Using the spin of an open shell in a 2-RDM bound: 7 electrons in 6 orbitals of the radical [CH2]C(O)OC with its C1–C2 bond stretched to 2.40 Å

The radical C₃H₇O₂ (SMILES [CH2]C(O)OC, with its heavy atoms numbered from the left), with its C1–C2 bond stretched from 1.47 to 2.40 Å. Bond lengths in Å: C2–O3 1.40. We keep 7 electrons in 6 localized ROHF/6-31G orbitals of the doublet, and freeze the other 34. Filled in the mean field: 1 = σ(C2–O3), 2 = sp(O3), 3 = σ(C1–C2). Half filled: 4 = p(C1). Empty: 5 = σ*(C1–C2), 6 = σ*(C2–O3).

H = Σ h_pq E_pq + ½ Σ (pq|rs)(E_pq E_rs − δ_qr E_ps), where E_pq = a_p†a_q + b_p†b_q, and a and b annihilate up and down electrons. Our bounds are for this finite model, defined by these rounded integrals, with h_pq = h_qp, (pq|rs) = (qp|rs) = (rs|pq) and all others zero. Repulsion integrals under 10 were replaced by their mean field. All energies are in millihartree.
h11 = −3714, h22 = −3391, h33 = −2348, h44 = −1780, h55 = −2200, h66 = −2519, h12 = −294, h13 = −84, h14 = 1, h15 = −54, h16 = 257, h23 = 63, h24 = −1, h25 = 40, h26 = 114, h35 = 218, h36 = −83, h46 = 5, h56 = 135
(11|11) = 799, (11|22) = 582, (11|33) = 321, (11|44) = 184, (11|55) = 360, (11|66) = 679, (22|22) = 888, (22|33) = 223, (22|44) = 152, (22|55) = 257, (22|66) = 515, (33|33) = 482, (33|44) = 377, (33|55) = 470, (33|66) = 348, (44|44) = 561, (44|55) = 384, (44|66) = 191, (55|55) = 493, (55|66) = 390, (66|66) = 652
(12|12) = 37, (13|13) = 10, (15|15) = 17, (16|16) = 175, (25|25) = 13, (26|26) = 36, (34|34) = 23, (35|35) = 161, (36|36) = 17, (45|45) = 20, (56|56) = 26
(11|12) = 39, (11|13) = 10, (11|15) = 31, (11|16) = −83, (11|23) = −17, (11|25) = −14, (11|26) = −54, (11|35) = −116, (11|36) = 29, (11|56) = −41, (22|12) = 28, (22|15) = 38, (22|16) = −169, (22|25) = −68, (22|26) = 11, (22|35) = −58, (22|36) = 20, (22|56) = −36, (33|13) = 12, (33|15) = −26, (33|16) = 59, (33|25) = 26, (33|26) = −21, (44|15) = −19, (44|16) = 16, (44|23) = 10, (44|25) = 21, (44|35) = 130, (55|13) = 12, (55|15) = −23, (55|16) = 61, (55|25) = 23, (55|26) = −23, (55|35) = −19, (66|12) = 20, (66|13) = 10, (66|15) = 21, (66|16) = −14, (66|23) = −16, (66|26) = −43, (66|35) = −134, (66|36) = 12, (66|56) = −18
(12|16) = −24, (12|26) = −29, (13|15) = −10, (13|16) = 15, (13|35) = −18, (13|56) = −11, (15|16) = −27, (16|25) = 24, (16|35) = −39, (16|56) = 21, (23|35) = 16, (26|35) = 13, (34|45) = 21, (36|56) = −19

How cheaply can we narrow the window on the energy E of the lowest doublet, and how much comes from its spin alone? The variational 2-RDM (two-electron reduced density matrix) lower bound, or bootstrap, is a semidefinite program. Its unknowns are the one- and two-body moments (expectation values), and it minimizes ⟨H⟩ under conditions that the true state meets. The moments that it finds, the minimizer, need not be those of any state. They can be taken real, and averaged over spin rotations. For an open shell, averaging over rotations makes the program smaller but the bound weaker. We start with the sum rules ⟨N⟩ = 7, ⟨E_pq N⟩ = 7⟨E_pq⟩ and ⟨S²⟩ = ¾, and with ⟨O†O⟩ ≥ 0 for every O that removes two electrons (the P condition), adds two (Q) or moves one (G). Our plan from the start is to take the state with Sz = S in place of the average over rotations. In the first step we compare that with some cheap conditions, and then we set a target for the gap. At each later step we try further conditions, going on to larger ones, up to a limit, if none gains much. We shortlist them by their results, and from that list keep the cheapest that meets the target, or else the cheapest that gains at least three quarters as much as the best.

For orbital 1, say, α1 = a1†a1, β1 = b1†b1, α1′ = 1 − α1, n1 = E11, m1 = 2 − n1, q1 = n1 − 1, S1 is its spin, and s1 projects on single occupation. A configuration lists the number of electrons in each orbital. The upper bound comes from a trial state, here the lowest doublet eigenvector, at −12772.196. Its main configurations, with their weights rounded down, are 222100 89.9%, 220120 6.2%, 221110 2.5%, 022102 0.65%, 121111 0.11%, 112111 0.06%. Numbers are computed in floating point unless they are called proved. Proved bounds are rounded outwards. Unproved energies and gains can be off by 1 in their last digit, as we round them so that they add up. Working uses the printed numbers, an expectation value given without working uses the unrounded moments, and a 0 may be a small number rounded.

Step 1. P, Q and G give −12776.666, which leaves a gap of 4.470. We show a few of the moments, rounded, in units of 10⁻⁴. We mostly pick ones that differ a lot from the trial state's, or that a test below depends on.
moment | meaning | trial state | minimizer
n5 | electrons in σ*(C1–C2) | 1578 | 1658
m3n5 | holes in σ(C1–C2) times electrons in σ*(C1–C2) | 2829 | 3154
S3·S4 | spin correlation of σ(C1–C2) and p(C1) | −107 | 25
S3·S6 | spin correlation of σ(C1–C2) and σ*(C2–O3) | 1 | 4
S4·S5 | spin correlation of p(C1) and σ*(C1–C2) | −147 | −25
E53² | a pair from σ(C1–C2) to σ*(C1–C2) | −4798 | −5081
E43E54 | electrons from σ(C1–C2) to p(C1) and from p(C1) to σ*(C1–C2) | −2281 | −2638
Against the trial state, the minimizer changes the terms of H that move no electrons by +6.41. Among the others, it saves most on moving a pair from σ(C1–C2) to σ*(C1–C2) (−4.57), then an electron from σ(C1–C2) to σ*(C1–C2) (−2.53), then two electrons from σ(C2–O3) and σ(C1–C2) to σ*(C1–C2) and σ*(C2–O3) (−1.43).

In this step we search separately for inequalities that involve the total spin, and reserve up to two numbered tests for them, even if other kinds of test promise more. To find the other numbered tests, we scan thousands of simple inequalities and equations at the minimizer, and pick a few that it breaks, favouring short ones with a large estimated gain.

(1) While σ(C1–C2) holds one electron, the other orbitals have spin 0 or 1, to make ½ in all. Then S3·S = ½(S² + S3² − (S − S3)²) is ¾ or −¼. So S3·S ≤ ¾ s3.
⟨S3·S⟩ = ⟨¾ s3 + S1·S3 + S2·S3 + S3·S4 + S3·S5 + S3·S6⟩ = ¾(211) + (−5) + (−12) + 25 + 29 + 4 ≈ 199
⟨¾ s3 − S3·S⟩ = ¾(211) − 199 ≈ −41, which is impossible. The trial state gives 65. Mixing in 41/106 ≈ 39% of the trial state would repair it, so alone it can close at most that much of the gap.

Erdahl's T1 condition is ⟨O†O + OO†⟩ ≥ 0 for any sum O of products of three annihilators. The three-body terms cancel.
(2) This tests the amplitude for moving an electron from σ(C1–C2) to σ*(C1–C2) with the T1 operators u = a3b4a5, v = a3b3a4 and w = a4a5b5, writing (u,v) for ⟨u†v + vu†⟩.
(u,u) = ⟨α3β4α5 + α3′β4′α5′⟩ = ⟨α3′ − α3′β4 − α3′α5 + β4α5⟩ = 821 − 419 − 779 + 422 = 45
(v,v) = ⟨α3β3α4 + α3′β3′α4′⟩ = ⟨α4 + α3′β3′ − α3′α4 − β3′α4⟩ = 5007 + 716 − 402 − 419 = 4902
(w,w) = ⟨α4α5β5 + α4′α5′β5′⟩ = ⟨1 − α4 − α5 − β5 + α4α5 + α4β5 + α5β5⟩ = 10000 − 5007 − 829 − 829 + 405 + 422 + 801 = 4963
(u,v) = ⟨a5†b4†b3a4⟩ = −906
(u,w) = ⟨−a4†b5†b4a3⟩ = 906
(v,w) = ⟨a5†b5†b3a3⟩ = −2541
For O = 7u + v − w, (O,O) = 49(45) + 4902 + 4963 + 14(−906) − 14(906) − 2(−2541) = −8216, which is impossible. The trial state gives 1220.

(3) X = α3′ + β3′ − α5 takes integer values, so X(X − 1) ≥ 0.
⟨½X(X − 1)⟩ = ⟨α5 + α3′β3′ − α3′α5 − β3′α5⟩ = 829 + 716 − 779 − 798 = −32, which is impossible. The trial state gives 9.4.

T2 is like T1, but for products of a creator followed by two annihilators. T2′ extends T2 by letting each of its two squares add its own single annihilators, on any of the same orbitals, to O. Braces limit O to some orbitals. Doublet or quartet limits O to that spin. We can ask that a few orbitals have a positive reduced density matrix, with only the electron numbers and spins that the other orbitals can complete. Its higher moments are new unknowns, shared with any other condition on those orbitals.
A condition's cost is its number of Lagrange multipliers: one for an equation or inequality, and r(r + 1)/2 for each spin block with r rows, which makes 2034 for P, Q and G. Its least eigenvalue is that of its matrix at the current minimizer, in the moments' units, with a row for each distinct product of operators. Its gain is the rise in the bound when we add it and solve again. A density matrix has a row for each allowed state. Higher moments are chosen to make the least eigenvalue as large as possible, even where kept conditions share them.
Instead of averaging over rotations, we can take the member |ψ⟩ of the multiplet with Sz = S. Its up and down moments are then separate unknowns, the sum rules say that N↑ − 4, N↓ − 3 and S₊ = Σ a_p†b_p annihilate it, and each block has one change in Sz instead of one spin.
To search for good orbitals for a type of condition, we estimate the gains of many choices, solve with up to three of the most promising, and list the best. Other candidates may just take the orbitals of a numbered test. In all we solve with 13 conditions, and list 9.
condition | cost | least eigenvalue | gain
(1) alone | 1 | – | 0.043
(2) with any coefficients | 6 | −170 | 2.432
density matrix of {3,5} | 15 | −9.0 | 0.069
density matrix of {3,4,5} | 104 | −29 | 3.222
quartet T1 | 210 | −31 | 0.170
doublet T2 on {3,4,5} | 378 | −391 | 2.643
T2′ on {3,4,5} | 606 | −397 | 3.075
T1 on {1,3,4,5,6} | 875 | −278 | 3.191
P, Q and G for Sz = S | 5772 | – | 3.430
Taking Sz = S gains most in this table, but we put a low cap on the others' cost. Adding all of T1 instead would gain 3.771 at a cost of 2695. As planned, we take Sz = S from now on, and the gap falls to 1.040. We set a target of 0.2.

Step 2.
moment | meaning | trial state | minimizer
m1q4 | holes in σ(C2–O3) times excess electrons in p(C1) | 0 | 14
m3n6 | holes in σ(C1–C2) times electrons in σ*(C2–O3) | 45 | 83
α4 − β4 | spin density of p(C1) | 9657 | 9648
α5 − β5 | spin density of σ*(C1–C2) | 146 | 153
E51E63 | electrons from σ(C2–O3) to σ*(C1–C2) and from σ(C1–C2) to σ*(C2–O3) | −259 | −80

The negative eigenvalues of the whole T1 matrix, over spin orbitals, add up to −236 in those units, with most weight on products of the orbitals 356 (15%), 156 (11%), 136 (10%) and 135 (7%). Those of T2 add up to −1061, led by 5†16 (6%), 3†35 (5%), 6†56 (5%) and 1†35 (5%).

(4) X = α4 + β4 − β1′ takes integer values, so X(X − 1) ≥ 0.
⟨½X(X − 1)⟩ = ⟨β1′ − β1′α4 − β1′β4 + α4β4⟩ = 99 − 94 − 13 + 2 = −6, which is impossible. The trial state gives 0.

(5) In a doublet, the spins of p(C1) and σ*(C1–C2) are correlated equally along every axis, since S4·S5 − 3 S4z S5z has spin 2, which can't couple ½ to ½.
⟨S4·S5 − 3 S4z S5z⟩ = ⟨−½ α4α5 + ½ β4α5 + ½ α4β5 − a4†b5†b4a5 − ½ β4β5⟩ = −½(695) + ½(176) + ½(714) − 99 − ½(5) = −4, which is impossible.

Three sets in braces give the orbitals for each of O's three factors. Spin-resolved P, Q and G count only the part of O|ψ⟩ whose spin equals its Sz = M ≥ 0. With O′ = [S₊, O] and O″ = [S₊, O′], its squared norm is ⟨O†O⟩ − ⟨O′†O′⟩/(2M + 2) + ⟨O″†O″⟩/(2(2M + 2)(2M + 3)). The quadrupole sum rules say that all two-body operators of spin 2 have zero expectation in a doublet.
We solve with 23 conditions, and list 12. From a long list like this one we also drop some at random, but never the best of all.
condition | cost | least eigenvalue | gain
density matrix of {1,4} | 26 | – | 0.005
(4) for every choice of orbitals | 30 | – | 0.006
T1 on {3,5,6} | 92 | −5.4 | 0.021
T2 on {4,6} | 116 | −5.6 | 0.005
quadrupole sum rules | 120 | – | 0.063
spin-resolved Q | 786 | −1.2 | 0.009
spin-resolved P | 786 | −1.5 | 0.006
density matrices of {1,3,5}, {1,3,6}, {1,5,6} and {3,5,6} | 872 | – | 0.348
T1 on {1,2,3}{1,2,5,6}{2,3,5,6} | 2462 | −18 | 0.563
T1 on {1,2,3,5,6} | 2660 | −20 | 0.585
T2′ on {1,6}†{5,6}{1,2,3,5} | 3180 | −18 | 0.163
spin-resolved G | 3294 | −8.1 | 0.052
We keep T1 on {1,2,3}{1,2,5,6}{2,3,5,6}, and the gap falls to 0.477.

Step 3. The unit is now 10⁻⁵.
moment | meaning | trial state | minimizer
s4 | p(C1) singly occupied | 99994 | 99944
α3 − β3 | spin density of σ(C1–C2) | 1935 | 1957
α4 − β4 | spin density of p(C1) | 96574 | 96503
S3·S6 | spin correlation of σ(C1–C2) and σ*(C2–O3) | 6 | 25
E61E53 | electrons from σ(C2–O3) to σ*(C2–O3) and from σ(C1–C2) to σ*(C1–C2) | 6611 | 7106

The negative eigenvalues of T1 add up to −641, led by 345 (8%), 135 (8%), 146 (7%) and 356 (7%). Those of T2 add up to −3134, led by 6†16 (4%), 3†35 (4%), 6†35 (4%) and 6†56 (3%).

(6) In a doublet, the spins of σ(C1–C2) and σ*(C1–C2) are correlated equally along every axis, since 3 S3z S5z − S3·S5 has spin 2, which can't couple ½ to ½.
⟨3 S3z S5z − S3·S5⟩ = ⟨−½ α3′α5 + ½ β3′α5 + ½ α3′β5 + a3†b5†b3a5 − ½ β3′β5⟩ = −½(6791) + ½(8094) + ½(6398) + (−335) − ½(7048) = −8.5, which is impossible.

A triangle inequality says that the probabilities of an occupation pattern on three spin orbitals and of its opposite have a nonnegative sum.
We solve with 16 conditions, and list 11.
condition | cost | least eigenvalue | gain
quadrupole sum rules | 120 | – | 0.039
T1 on {1,3,4,5} | 620 | −12 | 0.011
spin-resolved Q | 786 | −8.9 | 0.004
spin-resolved P | 786 | −11 | 0.000
all triangle inequalities | 880 | 3.5 | 0.000
T2′ on {1,2,6} | 1896 | −5.5 | 0.010
T2 on {1,2,3,5,6}†{4}{3,5,6} | 2310 | −22 | 0.011
T1 on {1,2,3,5,6} | 2660 | −12 | 0.022
spin-resolved G | 3294 | −31 | 0.014
T2′ on {1,2,3,4,5,6}†{4,6}{3,4,6} | 6504 | −15 | 0.001
all of T1 | 8610 | −50 | 0.120
The last addition has cut the gain of T1 on {1,2,3,5,6} from 0.585 to 0.022. We keep all of T1, and the gap falls to 0.357.

Step 4.
moment | meaning | trial state | minimizer
s4 | p(C1) singly occupied | 99994 | 99941
m1m3 | holes in σ(C2–O3) times holes in σ(C1–C2) | 432 | 330
α4 − β4 | spin density of p(C1) | 96574 | 96503
α5 − β5 | spin density of σ*(C1–C2) | 1462 | 1494
E61E53 | electrons from σ(C2–O3) to σ*(C2–O3) and from σ(C1–C2) to σ*(C1–C2) | 6611 | 6955
Against the trial state, the minimizer changes the terms of H that move no electrons by +0.77. Among the others, it saves most on moving two electrons from σ(C2–O3) and σ(C1–C2) to σ*(C1–C2) and σ*(C2–O3) (−0.27), then an electron from σ(C1–C2) to σ*(C1–C2) (−0.20), then a pair from sp(O3) to σ*(C2–O3) (−0.15).

The negative eigenvalues of T2 add up to −1193, led by 6†16 (6%), 3†35 (5%), 1†16 (5%) and 5†35 (4%).

(7) In a doublet, the spins of σ(C1–C2) and p(C1) are correlated equally along every axis, since S3·S4 − 3 S3z S4z has spin 2, which can't couple ½ to ½.
⟨S3·S4 − 3 S3z S4z⟩ = ⟨½ α3′α4 − ½ β3′α4 − ½ α3′β4 − a3†b4†b3a4 + ½ β3′β4⟩ = ½(6792) − ½(7054) − ½(6) − 725 + ½(1703) = −7.5, which is impossible.

We solve with 12 conditions, and list 10.
condition | cost | least eigenvalue | gain
quadrupole sum rules | 120 | – | 0.027
spin-resolved P | 786 | 0 | 0.000
spin-resolved Q | 786 | −8.8 | 0.006
density matrices of {1,2,3}, {1,2,4}, {1,2,5} and {1,2,6} | 872 | – | 0.017
all triangle inequalities | 880 | 4.4 | 0.000
T2 on {1,2,3,6}†{1,6}{2,6} | 1796 | −4.4 | 0.009
T2′ on {1,2,6} | 1896 | −3.2 | 0.004
spin-resolved G | 3294 | −20 | 0.012
T2 on {1,2,5,6}†{1,3,5,6}{2,3,5,6} | 19196 | −24 | 0.110
T2 on {1,2,3,6}†{1,3,5,6}{2,3,5,6} | 19196 | −24 | 0.110
We keep T2 on {1,2,5,6}†{1,3,5,6}{2,3,5,6}, and the gap falls to 0.247.

Step 5.
moment | meaning | trial state | minimizer
s4 | p(C1) singly occupied | 99994 | 99947
m1m3 | holes in σ(C2–O3) times holes in σ(C1–C2) | 432 | 356
α4 − β4 | spin density of p(C1) | 96574 | 96503
α5 − β5 | spin density of σ*(C1–C2) | 1462 | 1495
E61E53 | electrons from σ(C2–O3) to σ*(C2–O3) and from σ(C1–C2) to σ*(C1–C2) | 6611 | 6913

The negative eigenvalues of T2 add up to −490, led by 3†35 (7%), 6†16 (7%), 5†35 (4%) and 1†16 (4%).

We solve with 11 conditions, and list 10.
condition | cost | least eigenvalue | gain
quadrupole sum rules | 120 | – | 0.017
density matrix of {1,2,3} | 218 | – | 0.000
spin-resolved Q | 786 | −3.9 | 0.003
spin-resolved P | 786 | −2.8 | 0.001
spin-resolved G | 3294 | −11 | 0.005
T2 on {1,2,5,6} | 8432 | −0.03 | 0.000
T2 on {1,2,3,4,5,6}†{1,3,5,6}{1,3,5,6} | 18888 | −4.6 | 0.006
T2 on {1,2,3,6}†{1,3,5,6}{2,3,5,6} | 19196 | −8.0 | 0.013
T2′ on {1,2,3,5,6} | 36960 | −42 | 0.208
T2 on {1,2,3,4,5,6}†{1,2,3,5,6}{1,2,3,5,6} | 47970 | −22 | 0.160
We keep T2′ on {1,2,3,5,6}, and the gap falls to 0.039.

That meets the target. All three spin-resolved conditions and the quadrupole sum rules, in place of our additions, would leave 0.903. Leaving out each addition in turn would lose 0.000, 0.024, 0.000 and 0.208. So T2 on {1,2,5,6}†{1,3,5,6}{2,3,5,6}, the costliest that the target can spare, could now be dropped, which would save 19196 and leave a gap of 0.039. For comparison, P, Q and G for Sz = S would leave 0.357 with all of T1 at a cost of 8610, or 0.013 with all of T2′ at a cost of 109632.

For the conditions that we kept, the Lagrange multipliers write H as a constant plus terms with nonnegative expectation values (a sum-of-squares certificate, too long to print). Rounding them and the trial state, checking in exact arithmetic and rounding the result outwards proves −12772.235 ≤ E ≤ −12772.196.
Evaluating the certificate in the trial state shows where the remaining gap is, rounded so as to add up: 0.004 in Q, 0.002 in G, 0.006 in all of T1 and 0.027 in T2′ on {1,2,3,5,6}. The other conditions have under 0.001 each.